Temple and Schur bounds for Ni₃ as a triangle

All 3 sites are Ni²⁺ (s = 1). H = Σ J Sᵢ·Sⱼ over 3 bonds (model values, cm⁻¹):
J = 9 on 2–3
J = 8 on 1–2
J = 6 on 1–3
Bound E(S), the lowest energy of total spin S, and find the ground state's spin.

Bounds are rounded outwards (lower ones down, upper ones up), and the squared elements w and the terms of Schur's sum are rounded up. Errors and differences come from the printed numbers.

With S(…) summing spins, H is H₀ = 6 S₁·S₃ + 8 S(1,3)·S₂ plus V = S₂·S₃. If S(1,3) has spin a, H₀ has Kambe's levels ε = −a(a+1) + 4 S(S+1) − 20. Also S₂·S₃ ≥ −1×(1 + 1) = −2.

By Weyl, a sector's nth level is at least its nth ε − 2; ρ is this bound for n = 2. Its first Kambe state has ⟨H⟩ = η ≥ E, where each bond of V adds J × projection factors × the dot product of the groups it joins. V's squared elements w to other states follow from 6j symbols, and only nonzero ones are listed. Temple gives E ≥ η − Σw/(ρ − η) if η < ρ. The Schur complement gives E ≥ L if L < ρ and Σ w/(ε − 2 − L) ≤ η − L.

S = 1, 3 multiplets: a = 2 at ε = −18, 1 at −14, 0 at −12.
  η = −18 + 1×(1/2)×(−3) = −19.5, and ρ = −16.
  To a = 1 at −14: w < 0.4167
  Temple: E ≥ −19.5 − 0.4167/3.5 ≥ −19.6191.
  Schur: L = −19.6153 works, as 0.4167/3.6153 ≤ 0.11527 ≤ 0.1153.

S = 0, 1 multiplet: a = 1 at ε = −22.
  η = −22 + 1×(1/2)×(−2) = −23, which is E.

Diagonalization certifies −19.58488 ≤ E(1) ≤ −19.58487. Errors from that upper end, relative to η − E ≈ −19.5 + 19.58487 = 0.08487, with Schur and Ritz keeping the lowest Kambe states exactly:
  Weyl: ≥ −20 (489%)
  Temple: ≥ −19.6191 (40%)
  1 state: ≥ −19.6153 (36%), ≤ −19.5 (100%)
  2 states: ≥ −19.5860 (1.3%), ≤ −19.5819 (3.5%)
Second-order perturbation theory, −19.5 − 0.4167/4 ≈ −19.6042, is too low by 23% of η − E.

For other spins Weyl gives E(2) ≥ −4 from a = 2, E(3) ≥ 20 from a = 2. So S = 0 is lowest, by between −19.58488 + 23 = 3.41512 and −19.58487 + 23 = 3.41513 cm⁻¹.